Heisenberg chain of five spins with a mode that reaches three spins

With Pauli matrices X, Y, Z, and no cut-off on the quanta, whose energy is the unit,
H = h + a†a + gV(a + a†), g = 0.3,
h = 0.25(X₁X₂ + Y₁Y₂ + Z₁Z₂ + X₂X₃ + Y₂Y₃ + Z₂Z₃ + X₃X₄ + Y₃Y₄ + Z₃Z₄ + X₄X₅ + Y₄Y₅ + Z₄Z₅),
V = Z₂ + Z₃ + Z₄.
Enclose the lowest energy E.

Bounds are rounded outwards (lower ones down, upper ones up). Gaps come from the printed numbers.

h has the lowest level −1.9279. With |A|² = A†A, dropping |a + gV|² leaves h − 0.09V² ≥ −2.064, where
V² = 3 + 2(Z₂Z₃ + Z₂Z₄ + Z₃Z₄).
The bound ignores the commutators
C = [h, V] = −0.5i(X₁Y₂ − Y₁X₂ − X₄Y₅ + Y₄X₅),
D = [V, C] = −X₁X₂ − Y₁Y₂ − X₄X₅ − Y₄Y₅,
C†C = 1 − 0.5(Z₁Z₂ + Z₄Z₅) − 0.5(X₁Y₂X₄Y₅ − X₁Y₂Y₄X₅ − Y₁X₂X₄Y₅ + Y₁X₂Y₄X₅).

Eigenstates have ⟨[H, Va]⟩ = ⟨(C − V)a − gV²⟩ = 0. Adding cg times this and its adjoint turns the square into |a + g(1 − c)V − gcC|², and leaves h − g²[(1 + c²)V² − c(1 − c)D + c²C†C]. Its lowest level, a lower bound on E for any c, is at least −2.032 at c = 0.15, −2.028 at 0.2, −2.027 at 0.25, −2.028 at 0.3 and −2.041 at 0.4 (near the best of eleven values tried, 9 ms in all). For c = 0.25 the operator is
h − 0.095625V² + 0.016875D − 0.005625C†C = −0.2925 + 0.233125(X₁X₂ + Y₁Y₂ + X₄X₅ + Y₄Y₅) + 0.2528125(Z₁Z₂ + Z₄Z₅) + 0.25(X₂X₃ + Y₂Y₃ + X₃X₄ + Y₃Y₄) + 0.05875(Z₂Z₃ + Z₃Z₄) − 0.19125Z₂Z₄ + 0.0028125(X₁Y₂X₄Y₅ − X₁Y₂Y₄X₅ − Y₁X₂X₄Y₅ + Y₁X₂Y₄X₅).

The adiabatic bound works with the coordinate q = (a + a†)/2 instead. The zero-point energy of an oscillator of frequency κ gives a†a ≥ (1 − κ²)q² − (1 − κ)/2, and what is left can be minimized at each q. The lowest level of h + 0.6qV is concave in q, so it lies above its chords, and its slope is at most 1.8 in size. At q = 0, ±0.2, …, ±1.2 it is at least −1.928, −1.946, −1.996, −2.093, −2.236, −2.428, −2.663. With κ = 0.65 the worst piece is −1.928 − 0.09q + 0.5775q² − 0.175, at q ≈ 0.078, so E ≥ −2.107. A finer and wider grid gives −2.086 at κ = 0.7, and a coherent state at q = 0 gives E ≤ −1.927.

Ritz gives −1.9834 with 1 quantum, −1.9899 with 2 and −1.991150 with 4. From below, E ≥ x if every 32×32 pivot Fₙ = h + n − x − (n + 1)g²VFₙ₊₁⁻¹V is positive, where a completed square shows Fₙ ≥ n/2 for large n. With that and Ritz at 15 quanta, E is in [−1.9911753, −1.9911752] (40 ms). Relative to the shift from h's level (≈ 0.0633) the gaps are 115% (square), 57% (commutator) and 150% (adiabatic).

uncertified means | h | V² | D | C†C
lowest level at c = 0 | −1.90 | 1.79 | 3.36 | 1.63
at c = 0.25 | −1.90 | 1.77 | 3.33 | 1.63
Ritz state, with ⟨a†a⟩ ≈ 0.043 | −1.88 | 1.61 | 3.12 | 1.81

As g varies, with the lower bounds on the left:
g | square | commutator (c) | adiabatic (κ) | E | coherent state
0.075 | −1.936 | −1.934 (0.25) | −1.939 (0.98) | [−1.932, −1.931] | −1.927
0.15 | −1.959 | −1.950 (0.25) | −1.964 (0.93) | [−1.942, −1.941] | −1.927
0.225 | −1.999 | −1.979 (0.25) | −2.019 (0.82) | [−1.961, −1.960] | −1.927
0.3 | −2.064 | −2.027 (0.25) | −2.086 (0.7) | [−1.992, −1.991] | −1.927
0.45 | −2.385 | −2.324 (0.15) | −2.558 (0.15) | [−2.211, −2.210] | −2.099
0.6 | −3.465 | −3.444 (0.05) | −3.854 (0.1) | [−3.388, −3.387] | −3.370